Concavity between exact solutions for a hindered plane rotor

(a) A plane rotor has H = −d²/dθ² + V with V = −1/8 − (13/4) cos θ − (1/8) cos 2θ, on 2π-periodic functions and in units of its rotational constant. E₀ is its lowest energy among states odd in θ. Enclose E₀ using nearby potentials whose lowest states are known in closed form.
(b) As in (a), with V = −1/2 − (13/2) cos θ − (1/2) cos 2θ.

Bounds, including those on roots, are rounded outwards (lower ones down, upper ones up). Gaps and percentages come from the rounded numbers as printed.

(a) Writing ψ = f(θ) sin θ turns H into −∇² + V on f, where ∇²f = f″ + 2f′ cot θ, with weight sin²θ, and V gains the constant 1. With c = cos θ ∈ [−1, 1] and the constant 1 included, V = −c²/4 − 13c/4 + 1.

Let λ be the coefficient of c in V, here −13/4. The lowest level E(λ) is a minimum of linear functions, so it is concave. With φ = e^(c/2),
  Hφ = [(λ + 3/2)c + 3/4]φ
  H(cφ) = [(λ + 5/2)c² + 15c/4 − 1]φ
  H(c²φ) = [(λ + 7/2)c³ + 35c²/4 − 2c − 2]φ
  H(c³φ) = [(λ + 9/2)c⁴ + 63c³/4 − 3c² − 6c]φ
At λ = −N − 3/2, H keeps polynomials of degree N in c, times φ. The N + 1 eigenfunctions so found have at most N nodes in 0 < θ < π, so they are the lowest.

N = 0, λ = −3/2: E = 3/4.

N = 1, λ = −5/2: the matrix [[3/4, −1], [−1, 15/4]] has the characteristic polynomial E² − 9E/2 + 29/16, with lowest root 9/4 − √13/2, between 0.4472 and 0.4473.

N = 2, λ = −7/2: the matrix [[3/4, −1, −2], [−2, 15/4, −2], [0, −1, 35/4]] has the characteristic polynomial E³ − 53E²/4 + 611E/16 − 103/64, with lowest root between 0.0427 and 0.0428.

N = 3, λ = −9/2: the matrix [[3/4, −1, −2, 0], [−3, 15/4, −2, −6], [0, −2, 35/4, −3], [0, 0, −1, 63/4]] has the characteristic polynomial E⁴ − 29E³ + 1927E²/8 − 8193E/16 − 69255/256, with lowest root between −0.4347 and −0.4346.

The chord from N = 1 to 2 lies under the curve, so E₀ ≥ (1/4)(0.4472) + (3/4)(0.0427) ≥ 0.1438. The chord from N = 3 to 2, continued, lies over it: E₀ ≤ (5/4)(0.0428) − (1/4)(−0.4347) ≤ 0.1622. The chord from N = 0 to 1, continued, lies over it: E₀ ≤ (7/4)(0.4473) − (3/4)(0.75) ≤ 0.2203.

A trial state does better. Take f = 1 + 13c/12 + 5c²/12, so that f′ = (−5c/6 − 13/12) sin θ. Averaging over the normalized measure, ⟨cⁿ⁺²⟩/⟨cⁿ⟩ = (n + 1)/(n + 4) and odd moments vanish, so ⟨c²⟩ = 1/4, ⟨c⁴⟩ = 1/8 and ⟨c⁶⟩ = 5/64. Then
  norm = ⟨25c⁴/144 + 65c³/72 + 289c²/144 + 13c/6 + 1⟩ = 25/1152 + 289/576 + 1 = 195/128
  kinetic = ⟨−25c⁴/36 − 65c³/36 − 23c²/48 + 65c/36 + 169/144⟩ = −25/288 − 23/192 + 169/144 = 557/576
  potential = ⟨−25c⁶/576 − 455c⁵/576 − 1879c⁴/576 − 1183c³/192 − 761c²/144 − 13c/12 + 1⟩ = −125/36864 − 1879/4608 − 761/576 + 1 = −8999/12288
and E₀ ≤ (557/576 − 8999/12288)/(195/128) = 8651/56160 < 0.1541.

So 0.1438 ≤ E₀ ≤ 0.1541, a gap of 0.28% of the height above the bottom of the well (3.65). Numerically (uncertified) E₀ ≈ 0.15169. On the same scale the lower bound misses it by 0.22%, and the upper bounds 0.1622, 0.2203 and 0.1541 by 0.29%, 1.9% and 0.066%.

(b) With c = cos θ ∈ [−1, 1] and the constant 1 included, V = −c² − 13c/2 + 1.

Let λ be the coefficient of c in V, here −13/2. With φ = e^c,
  Hφ = [(λ + 3)c]φ
  H(cφ) = [(λ + 5)c² + 3c − 2]φ
  H(c²φ) = [(λ + 7)c³ + 8c² − 4c − 2]φ
  H(c³φ) = [(λ + 9)c⁴ + 15c³ − 6c² − 6c]φ
At λ = −2N − 3, H keeps polynomials of degree N in c, times φ.

N = 0, λ = −3: E = 0.

N = 1, λ = −5: the matrix [[0, −2], [−2, 3]] has the characteristic polynomial (E + 1)(E − 4), with lowest root −1.

N = 2, λ = −7: the matrix [[0, −2, −2], [−4, 3, −4], [0, −2, 8]] has the characteristic polynomial (E − 4)(E² − 7E − 20), with lowest root 7/2 − √129/2, between −2.179 and −2.1789.

N = 3, λ = −9: the matrix [[0, −2, −2, 0], [−6, 3, −4, −6], [0, −4, 8, −6], [0, 0, −2, 15]] has the characteristic polynomial E⁴ − 26E³ + 149E² + 288E − 2016, with lowest root between −3.4646 and −3.4645.

The chord from N = 1 to 2 lies under the curve, so E₀ ≥ (1/4)(−1) + (3/4)(−2.179) ≥ −1.8843. The chord from N = 3 to 2, continued, lies over it: E₀ ≤ (5/4)(−2.1789) − (1/4)(−3.4646) ≤ −1.8574. The chord from N = 0 to 1, continued, lies over it: E₀ ≤ (7/4)(−1) ≤ −1.75.

A rough trial state does no better. Take f = 1 + 2c + 3c²/2, so that f′ = (−3c − 2) sin θ. Averaging over the normalized measure, ⟨cⁿ⁺²⟩/⟨cⁿ⟩ = (n + 1)/(n + 4) and odd moments vanish, so ⟨c²⟩ = 1/4, ⟨c⁴⟩ = 1/8 and ⟨c⁶⟩ = 5/64. Then
  norm = ⟨9c⁴/4 + 6c³ + 7c² + 4c + 1⟩ = 9/32 + 7/4 + 1 = 97/32
  kinetic = ⟨−9c⁴ − 12c³ + 5c² + 12c + 4⟩ = −9/8 + 5/4 + 4 = 33/8
  potential = ⟨−9c⁶/4 − 165c⁵/8 − 175c⁴/4 − 87c³/2 − 20c² − 5c/2 + 1⟩ = −45/256 − 175/32 − 5 + 1 = −2469/256
and E₀ ≤ (33/8 − 2469/256)/(97/32) = −1413/776 < −1.8208.

So −1.8843 ≤ E₀ ≤ −1.8574, a gap of 0.48% of the height above the bottom of the well (5.63). Numerically (uncertified) E₀ ≈ −1.87229. On the same scale the lower bound misses it by 0.21%, and the upper bounds −1.8574, −1.7500 and −1.8208 by 0.26%, 2.2% and 0.91%.